Weighted clusters for the spin-1/2 Heisenberg model on a partly bond-decorated kisrhombille lattice, J = (0.6, 0.5, 1, 1)

Spins 1/2 sit on the infinite kisrhombille lattice with an extra site on each bond of one kind. Its 2D cell has twelve sites (A, B1, B2, C1 to C3, D1 to D6), and B1(1,0) is B1 shifted by (1,0) cells. Each cell's 24 bonds form four symmetry classes:
class 1, J₁ = 0.6: A–B1, A–B1(1,0), A–B1(0,1), A–B2, A–B2(1,0), A–B2(1,−1) (original bonds, making a connected net)
class 2, J₂ = 0.5: B1–C1, B1–C2, B1–C3(0,−1), B2–C1, B2–C2(−1,1), B2–C3 (original bonds, making a connected net)
class 3, J₃ = 1: A–D1, A–D2, A–D3, A–D4, A–D5, A–D6 (making six-arm stars)
class 4, J₄ = 1: C1–D1, C1–D5(−1,0), C2–D3(0,−1), C2–D4, C3–D2, C3–D6(−1,1) (making three-site paths)
H = Σ J Sᵢ·Sⱼ counts each bond once, with ħ = 1. Bound the ground-state energy per site, e.

Bounds are rounded outwards (lower ones down, upper ones up). Unless stated otherwise, gaps and percentages come from the printed numbers.

Let c₁, c₂, c₃, c₄ be the means of ⟨S·S⟩ over each class. Then e = 0.3 c₁ + 0.25 c₂ + 0.5 c₃ + 0.5 c₄. Adding angular momenta shows c₂ + 2c₄ ≥ −5/4 on a three-arm star (C1, B1, D1, D5(−1,0)), 6c₃ ≥ −2 on a six-arm star (A, D1, D2, D3, D4, D5, D6) and 6c₁ + 6c₃ ≥ −7/2 on a twelve-arm star. Multiplying by 0.25, 1/30 and 0.05 and summing gives e ≥ −0.5542.

Any state bounds e from above. These repeat a unit along the given cell vectors, perhaps with commuting or disjoint gates on top, so that interval arithmetic can evaluate them on the infinite lattice.
optimized unit | repeated by | e ≤
twelve unentangled spins | (1,0) (0,1) | −0.3875 + 10⁻⁶
twelve spins with 24 commuting gates exp(−iθSᶻSᶻ), one a bond, in local axes | (1,0) (0,1) | −0.4929
one 12-site cluster | (1,0) (0,1) | −0.4742
one 14-site and one 10-site cluster joined by three 4-site and three 3-site gates | (1,0) (1,−2) | −0.4971

For Anderson's cluster bound, spread one cell's total couplings, 3.6 for c₁, 3 for c₂, 6 for c₃ and 6 for c₄, over the matching terms in a cluster, to make an operator W. Averaged over its symmetry copies, ⟨W⟩ = 12e in the ground state, so e ≥ λ/12 for its lowest eigenvalue λ. The weights can be tuned, and other terms added with weights that cancel over equivalent places, since neither changes that average. These are six of 49 clusters tried with tuned weights, each the best trade-off of bound and simplicity in its size range, except V, picked as a weaker contrast:
I, D1 with its two neighbours and three further sites: D1, A, C1, D5(−1,0), B1, B2
II, D1 with its two neighbours and five further sites: D1, A, C1, D5(−1,0), B1, B2, D2, D4
III, D1 with its two neighbours and eight further sites: D1, A, C1, D5(−1,0), B1, B2, A(−1,0), D2, D4, D3, D6
IV, D1 with its two neighbours and ten further sites: D1, A, C1, D5(−1,0), B1, B2, A(−1,0), D2, D4, D3, D6, B1(0,1), B2(1,−1)
V, B1 with its six neighbours and six further sites: B1, C1, C2, C3(0,−1), A, A(−1,0), A(0,−1), D1, D4, D2(0,−1), D3(0,−1), D5(−1,0), D6(−1,0)
VI, D1 with its two neighbours and eleven further sites: D1, A, C1, D5(−1,0), D5, B1, B2, A(−1,0), D2, D4, D3, D6, B1(1,0), B2(1,0)

The table has certified lower bounds on e, with the number of free weights in brackets. The gap is from a row's best bound to the best trial state's energy, relative to that energy's magnitude, 0.4971.
cluster | sites | bonds by class | equal weights | tuned weights | added pair terms | added four-site terms | gap | seconds
I | 6 | 2+2+1+2 | −0.6615 | −0.6494 (1) | −0.6458 (2) | −0.6457 (5) | 30% | 0.1
II | 8 | 2+2+3+2 | −0.5672 | −0.5659 (2) | −0.5645 (4) | −0.5643 (8) | 14% | 0.3
III | 11 | 4+2+6+2 | −0.5598 | −0.5468 (5) | −0.5414 (13) | −0.5411 (66) | 8.9% | 3
IV | 13 | 6+2+6+2 | −0.5488 | −0.5327 (6) | −0.5263 (20) | not run | 5.9% | 2
V | 13 | 3+3+6+6 | −0.5916 | none free | none free | none free | 19% | 0.4
VI | 14 | 6+2+7+2 | −0.5433 | −0.5284 (7) | −0.5177 (26) | not run | 4.1% | 4
On VI, tuned weights close 32% of the gap from −0.5433 and added pair terms 23%. The 11 sites of III beat the 13 of V by 0.0505.

Number the sites of VI from 1 to 14. Each row's terms share its weight evenly.
for | terms | equal weight | mean in a ground state of that W | tuned weight
c₁ | 2–6, 2–7 | 1.2 | −0.253 | 1.8
c₁ | 2–13, 2–14 | 1.2 | −0.276 | 1.8
c₁ | 6–8, 7–8 | 1.2 | −0.395 | 0
c₂ | 3–6, 3–7 | 3 | −0.274 | 3
c₃ | 1–2 | 6/7 | −0.254 | 1.4
c₃ | 2–5 | 6/7 | −0.315 | 0.9
c₃ | 2–9, 2–10 | 12/7 | −0.315 | 1.8
c₃ | 2–11, 2–12 | 12/7 | −0.315 | 1.8
c₃ | 4–8 | 6/7 | −0.403 | 0.1
c₄ | 1–3 | 3 | −0.452 | 3.2
c₄ | 3–4 | 3 | −0.439 | 2.8
Equal weights let c₃ be −0.403 on 4–8 but −0.254 on the equivalent 1–2. Tuning gives these two terms the weights 0.10 and 1.4, and both means become −0.294 in a mixture of the tuned W's lowest states. For total Sᶻ = 2, 3, 4, 5, 6, W's lowest levels are −6.3407, −6.3407, −6.3407, −6.2923, −1.4121, and no other sector goes below the least of them. With these rounded weights, interval Cholesky factorization proves W ≥ −6.3408, so e ≥ −0.5284.

That optimum still tells apart operators that the lattice makes equivalent. Added terms equalize the sets (a), (b) and (c) in turn, each the best of up to four tried, using eight of the 19 further free weights.
set | added terms | mean just before its turn | weight
(a) | S·S on 1–11, 1–12 | 0.207 | −0.34
(a) | S·S on 5–9, 5–10 | 0.250 | 0.1
(a) | S·S on 9–10 | 0.250 | 0.08
(a) | S·S on 11–12 | 0.250 | 0.16
(b) | S·S on 1–13, 1–14 | 0.212 | −2.53
(b) | S·S on 5–6, 5–7 | 0.228 | 0.41
(b) | S·S on 6–11, 7–12 | 0.234 | 0.93
(b) | S·S on 9–13, 10–14 | 0.236 | 1.19
(c) | S·S on 1–9, 1–10 | 0.201 | −0.35
(c) | S·S on 5–11, 5–12 | 0.231 | 0.34
(c) | S·S on 9–11, 10–12 | 0.229 | 0.01
The eleven earlier weights are now 1.85, 1.76, −0.01, 3, 1.23, 1, 1.86, 1.88, 0.03, 3.44, 2.56. With this rounding, W ≥ −6.2432, so e ≥ −0.5203, a gain of 0.0081. With unrounded weights, the three steps bring 65%, 28% and 7% of the gain. The table's −0.5177 comes from a separate certificate, with all 26 free weights tuned to seven decimals.

The best lower bound is the table's entry for VI with added pair terms, whose certificate isn't printed. So −0.5177 ≤ e ≤ −0.4971, which is 0.1096 to 0.1302 below the unentangled state's −0.3875. Quantum Monte Carlo on 768 sites at temperature 1/40 gives an uncertified −0.5034 ± 0.0001, 69% of the way from the lower bound to the upper.
uncertified mean | optimum of cluster VI | best trial state | difference × coefficient in e
c₁ | −0.2951 | −0.2400 | 0.0165
c₂ | −0.2754 | −0.2427 | 0.0082
c₃ | −0.2783 | −0.2846 | −0.0032
c₄ | −0.4422 | −0.4443 | −0.0011
The last column adds up to 0.0204, which differs from cluster VI's gap of 0.0206 owing to rounding.

Retuning cluster IV, without added terms, at other values of J₁ gives these bounds, beside its uncertified means:
J₁ | e ≥ | c₁ | c₂ | c₃ | c₄
0 | −0.4577 | −0.19 | −0.28 | −0.34 | −0.44
0.2 | −0.4793 | −0.24 | −0.28 | −0.33 | −0.44
0.4 | −0.5047 | −0.27 | −0.28 | −0.32 | −0.44
0.8 | −0.5626 | −0.31 | −0.27 | −0.29 | −0.45
1 | −0.5940 | −0.32 | −0.27 | −0.28 | −0.45
1.4 | −0.6596 | −0.34 | −0.26 | −0.26 | −0.45
Used as a trial state at another J₁, the original ground state has energy e + (0.5 c₁)(J₁ − 0.6), which can't be below that row's bound. Since e ≤ −0.4971, J₁ = 1.4 gives c₁ ≥ (−0.6596 + 0.4971)/0.4 ≥ −0.407 and J₁ = 0 gives c₁ ≤ (−0.4577 + 0.4971)/(−0.3) ≤ −0.131.